Bazley's matrices for the lowest Pᵒ state of two particles of masses 5/4 and 1 around a charge 6

In the continuum, with a fixed nucleus, in units of 1/6 bohr and 36 hartree,
H = 0.4p₁² + p₂²/2 − 1/r₁ − 1/r₂ + 1/(6r₁₂).
Bound E, the bottom of the spectrum with L = 1 and odd parity.

Final and intermediate bounds are rounded outwards (lower ones down, upper ones up), with their coefficients rounded in the safe direction. Gaps come from the printed bounds.

1. No repulsion. The lowest Pᵒ levels Eₖ are −3/4 (1s2p), −49/72 (1s3p), −21/32 (1s4p) and −21/32 (2p1s), with the continuum at −5/8, so E ≥ −0.75. The radial functions, before normalizing, are
1s of particle 1: e^(−5r/4); 2p of particle 2: r·e^(−r/2); 3p of particle 2: (6r − r²)e^(−r/3); 4p of particle 2: (80r − 20r² + r³)e^(−r/4).

2. The matrix B of r₁₂. With x < y the two radii, r₁₂'s Legendre series contains (x²/(3y) + y)P₀. Call the radial integrals Dₖ. For example, particle 1's 1s cloud, spherically averaged, lies at a mean distance r + 0.64/r − (0.64/r + 0.4)e^(−5r/2) from a point at radius r.
B₁₁ = D₀ ≈ 5.15817
B₁₂ = D₀ ≈ −1.73120
B₂₂ = D₀ ≈ 12.5705
B₁₃ = D₀ ≈ −0.718803
B₂₃ = D₀ ≈ −3.73993
B₃₃ = D₀ ≈ 23.0397

3. Projecting the repulsion. On any span of these states, 1/(6r₁₂) ≥ B⁻¹/6 by Cauchy–Schwarz, while states outside it keep at least the next bare level. With 1s2p alone, B₁₁ ≤ 5.1582 gives E ≥ min(−3/4 + 1/(6·5.1582), −49/72) ≥ −0.71769.
For more states, let M = 6B + diag(1/(Eₖ − e)). By Sylvester's law of inertia, the projected operator has as many levels below e as there are Eₖ < e, less the number of M's negative pivots. Each M below comes from the rounded B, and its pivots have the same signs with the exact B.
With 1s3p added, at e = −0.71657, above one bare level, M ≈ [1.03577, −10.38720; −10.38720, 103.1896] has pivots 1.04, −0.98. So E ≥ −0.71657.
With 1s4p added, at e = −0.71625, above one bare level, M ≈ [1.31939, −10.38720, −4.312818; −10.38720, 103.4386, −22.43958; −4.312818, −22.43958, 154.9049] has pivots 1.32, 21.7, −6.00. So E ≥ −0.71625.
Likewise, at e = −0.66569, above two bare levels, M ≈ [19.08803, −10.38720, −4.312818; −10.38720, 8.1534, −22.43958; −4.312818, −22.43958, 244.1704] has pivots 19.1, 2.50, −2.46, so the second Pᵒ level is at least −0.66569.

4. A trial state. Couple the orbitals e^(−3r) (s) and r·e^(−r) (p), which have ⟨p²⟩ = 9 and 1, and ⟨1/r⟩ = 3 and 1/2.
The first has the potential 1/r − (1/r + 3)e^(−6r), which over the second's radial density (4r⁴/3)e^(−2r) gives F⁰ ≈ 1/2 − 0.001953 − 0.002930 = 0.495117.
Multiplying the exponents by t gives ⟨H⟩ ≤ 4.1t² − 3.417480t, whose minimum at t ≈ 0.4168 proves E ≤ −0.71214.

Result: −0.71625 ≤ E ≤ −0.71214. Relative to the trial energy's rise above step 1, 0.03786, the gaps are 14.7% (one state), 11.7% (two states) and 10.9% (three states). Removing the outer particle within this sector takes between 3.13 and 3.29 hartrees.

Second case. With a fixed nucleus, in units of 1/10 bohr and 100 hartree,
H = 0.4p₁² + p₂²/2 − 1/r₁ − 1/r₂ + 1/(10r₁₂).

1. No repulsion. As in the last case.

2. The matrix B of r₁₂. As in the last case.

3. Projecting the repulsion. On any span of these states, 1/(10r₁₂) ≥ B⁻¹/10 by Cauchy–Schwarz, while states outside it keep at least the next bare level. With 1s2p alone, B₁₁ ≤ 5.1582 gives E ≥ min(−3/4 + 1/(10·5.1582), −49/72) ≥ −0.73062.
For more states, let M = 10B + diag(1/(Eₖ − e)).
With 1s3p added, at e = −0.72982, above one bare level, M ≈ [2.02769, −17.31200; −17.31200, 146.0036] has pivots 2.03, −1.80. So E ≥ −0.72982.
With 1s4p added, at e = −0.72958, above one bare level, M ≈ [2.61010, −17.31200, −7.188030; −17.31200, 146.1030, −37.39930; −7.188030, −37.39930, 244.0340] has pivots 2.61, 31.3, −7.17. So E ≥ −0.72958.
Likewise, at e = −0.67166, above two bare levels, M ≈ [38.81683, −17.31200, −7.188030; −17.31200, 13.2893, −37.39930; −7.188030, −37.39930, 295.2899] has pivots 38.8, 5.57, −2.14, so the second Pᵒ level is at least −0.67166.

4. A trial state. Couple the orbitals e^(−11r) (s) and r·e^(−4r) (p), which have ⟨p²⟩ = 121 and 16, and ⟨1/r⟩ = 11 and 2.
The first has the potential 1/r − (1/r + 11)e^(−22r), which over the second's radial density (4096r⁴/3)e^(−8r) gives F⁰ ≈ 2 − 0.010114 − 0.014833 ≈ 1.97505.
Multiplying the exponents by t gives ⟨H⟩ ≤ 56.4t² − 12.80249t, whose minimum at t ≈ 0.1135 proves E ≤ −0.72652.

Result: −0.72958 ≤ E ≤ −0.72652. Relative to the trial energy's rise above step 1, 0.02348, the gaps are 17.5% (one state), 14.1% (two states) and 13.0% (three states). Removing the outer particle within this sector takes between 10.15 and 10.46 hartrees.

Third case. With a fixed nucleus, in units of 1/20 bohr and 400 hartree,
H = 0.4p₁² + p₂²/2 − 1/r₁ − 1/r₂ + 1/(20r₁₂).

1. No repulsion. As in the last case.

2. The matrix B of r₁₂. As in the last case.

3. Projecting the repulsion. On any span of these states, 1/(20r₁₂) ≥ B⁻¹/20 by Cauchy–Schwarz, while states outside it keep at least the next bare level. With 1s2p alone, B₁₁ ≤ 5.1582 gives E ≥ min(−3/4 + 1/(20·5.1582), −49/72) ≥ −0.740307.
For more states, let M = 20B + diag(1/(Eₖ − e)).
With 1s3p added, at e = −0.739869, above one bare level, M ≈ [4.45646, −34.62400; −34.62400, 268.2696] has pivots 4.46, −0.74. So E ≥ −0.739869.
With 1s4p added, at e = −0.739736, above one bare level, M ≈ [5.73550, −34.62400, −14.376060; −34.62400, 268.3075, −74.79860; −14.376060, −74.79860, 472.7721] has pivots 5.74, 59.3, −3.63. So E ≥ −0.739736.
Likewise, at e = −0.676119, above two bare levels, M ≈ [89.62812, −34.62400, −14.376060; −34.62400, 26.0099, −74.79860; −14.376060, −74.79860, 511.1237] has pivots 89.6, 12.6, −2.21, so the second Pᵒ level is at least −0.676119.

4. A trial state. Couple the orbitals e^(−13r) (s) and r·e^(−5r) (p), which have ⟨p²⟩ = 169 and 25, and ⟨1/r⟩ = 13 and 5/2.
The first has the potential 1/r − (1/r + 13)e^(−26r), which over the second's radial density (12500r⁴/3)e^(−10r) gives F⁰ ≈ 5/2 − 0.01488 − 0.02150 = 2.46362.
Multiplying the exponents by t gives ⟨H⟩ ≤ 80.1t² − 15.37681t, whose minimum at t ≈ 0.09599 proves E ≤ −0.737972.

Result: −0.739736 ≤ E ≤ −0.737972. Relative to the trial energy's rise above step 1, 0.012028, the gaps are 19.4% (one state), 15.8% (two states) and 14.7% (three states). Removing the outer particle within this sector takes between 45.18 and 45.90 hartrees.